Error bounds on the spin population of C7 in [OCHCHCHCHCHCHO]⁻

C₆H₆O₂⁻ is the planar all-trans zigzag O–CH–CH–CH–CH–CH–CH–O, numbered 1 to 8 in that order. Its chain bonds lie in the yz plane at ±30° to +y, with the even atoms towards +z, and all its angles are 120°. Its bonds, and their symmetric copies, are O1–C2 = 1.25, C2–C3 = 1.43, C3–C4 = 1.41, C4–C5 = 1.41 and C–H = 1.09 Å. Ĥ is the Coulomb Hamiltonian of 9 π electrons (50 more are frozen) in 8 orbitals: π₁² π₂² π₃² π₄² π₅¹ of Hartree–Fock (ROHF) in cc-pVDZ, and the 3 virtual π combinations closest to the STO-3G space. Its rounded integrals define a finite-basis problem, not the continuum one. Energies are in mEh, with totals counted from E(ROHF) = −380.407 Eh. The spin-averaged Fock levels are π₁ −364 (21% each on O1 and O8), π₂ −355 (26% each on O1 and O8), π₃ −275 (26% each on C4 and C5), π₄ −160 (29% each on C3 and C6), π₅ 77 (19% each on C3 and C6), π₆ 379 (22% each on C2 and C7), π₇ 491 (26% each on C2 and C7) and π₈ 564 (22% each on C4 and C5). Percentages are uncertified weights of orbitals on atoms and, below, of vectors in excitations i → a of the ROHF determinant (only the largest are listed).

ψ is the lowest of 1176 ²Au states (in C₂h), and A is the spin population of C7, n↑ − n↓ on that atom for the largest S_z, averaged over its C₂h images. Operators are projected on these states. Atomic orbitals are the valence STO-3G functions, projected on the active orbitals and Löwdin-orthogonalized. Enclose ⟨A⟩ in ψ from the means E, a and standard deviations σ, Δ of Ĥ, A in trial states φ: configuration interaction with at most a given number of unpaired electrons, the seniority. A sharp floor under the second level may be used. Bounds are rounded outwards. Widths are taken from the printed bounds; other table entries, intermediate steps and diagnostics use unrounded values.

As an exception, ratios quoted in the text come from the printed numbers. Bounds on sin θ are rounded up, and the worst-case cos θ down.

The one-electron matrix of n↑ has the rounded eigenvalues 0 (×6), 0.5 (×2). Filling the unrounded ones from either end with 5 up spins and 4 down spins gives A₋ = −1 ≤ A ≤ A₊ = 1. The determinant's Δ² = 0.314² is 28% π₁ → π₇, 27% π₂ → π₆ and 18% π₅ → π₇, and its σ² = 239² is 11% π₁ π₂ → π₆ π₇ and 5.0% π₁ π₂ → π₇ π₈. The second ²Au level (62% π₃ → π₅), rounded down, is β = 125. A verified Cholesky factorization of Ĥ − β plus a rank-one term proves that only ψ lies below it (this step needs the whole matrix, and is not timed below).

Write ψ = φ cos θ + χ sin θ, with χ ⊥ φ. Any admixture of levels above β adds to the spread of φ's energy, so (Temple, Eckart) tan θ ≤ σ/(β − E), which for seniority 3 is 176.4/(125 + 42.9): at worst, sin θ = 0.725 and cos θ = 0.6887. If B ⪰ 0 has mean b in φ, Cauchy–Schwarz gives ⟨B⟩ ≥ ⟨ψ|B|φ⟩²/b ≥ (b cos θ − Δ sin θ)²/b for a positive bracket (Weinhold). Here a = 0.036 and Δ = 0.3133. For B = A + 1 the bracket is 1.036×0.6887 − 0.3133×0.725 = 0.486, so ⟨A⟩ ≥ −1 + 0.486²/1.036 ≈ −0.78. For B = 1 − A the bracket is 0.964×0.6887 − 0.3133×0.725 = 0.437, so ⟨A⟩ ≤ 1 − 0.437²/0.964 ≈ 0.81.

The same steps for each trial state, with the milliseconds taken to find it, give:
φ | dimension | ms | E | σ | a | Δ | sin θ ≤ | lower | upper
ROHF | 1 | <0.1 | 0.0 | 239 | 0.068 | 0.314 | 0.887 | −0.96 | 0.98
seniority 1 | 140 | 1 | −13.8 | 228 | 0.069 | 0.319 | 0.855 | −0.93 | 0.96
seniority 3 | 700 | 29 | −42.9 | 176 | 0.036 | 0.313 | 0.725 | −0.78 | 0.81
seniority 5 | 1120 | 180 | −65.9 | 30.0 | 0.030 | 0.325 | 0.156 | −0.10 | 0.16

Every interval contains the ROHF value, 0.068, so the direction of the correlation shift is not decided. The sign of ⟨A⟩ is left open. The width at seniority 5 is 6.9 times 0.0377, the distance from ROHF's 0.0677 to the uncertified true 0.0300.

Diagonalization (uncertified) gives E₀ = −66.34 and ⟨A⟩ = 0.0300, and locates the slack. For some of the trial states, the table compares the bound on sin θ that an exact E₀ would allow with the true value, and then shows what the error χ is made of and how much it changes ⟨A⟩:
φ | E − E₀ | Eckart's √((E − E₀)/(β − E₀)) | true sin θ | χ | unsigned cosine of χ and (A − a)φ | linear term, sin 2θ ⟨χ, Aφ⟩ | ⟨A⟩ − a
seniority 3 | 23 | 0.35 | 0.15 | 87% doubles | 0.066 | −0.0060 | −0.0058
seniority 5 | 0.45 | 0.049 | 0.016 | 53% quadruples | 0.018 | −0.00019 | −0.00017

At seniority 5, the bound on sin θ is 9.8 times the truth: it allows for an error only 191 above E₀, while the root-mean-square excitation is 1890. For seniority 5, (A − a)φ is 93% singles and χ mainly quadruples, and taking the two as parallel overstates the linear term 56-fold.

With seniority 5's sin θ ≤ 0.156, the same quantity at some other places (* averaged over equivalent places) is bounded too:
place | range | ROHF | a | Δ | lower | upper
O1* | [−1, 1] | 0.08 | 0.14 | 0.338 | 0.01 | 0.27
C3* | [−1, 1] | 0.19 | 0.21 | 0.351 | 0.07 | 0.34
C4* | [−1, 1] | 0.17 | 0.12 | 0.289 | 0.00 | 0.23

Varying C3–C4, with new orbitals, seniority 5 gives:
C3–C4 | β − E | σ | sin θ ≤ | range | a | Δ | lower | upper
1.20 Å | 219 | 28.2 | 0.128 | [−1, 1] | 0.09 | 0.344 | −0.02 | 0.19
1.41 Å | 191 | 30.0 | 0.156 | [−1, 1] | 0.03 | 0.325 | −0.10 | 0.16
1.60 Å | 162 | 30.3 | 0.184 | [−1, 1] | 0.002 | 0.312 | −0.15 | 0.15
1.70 Å | 151 | 29.6 | 0.193 | [−1, 1] | −0.01 | 0.307 | −0.16 | 0.15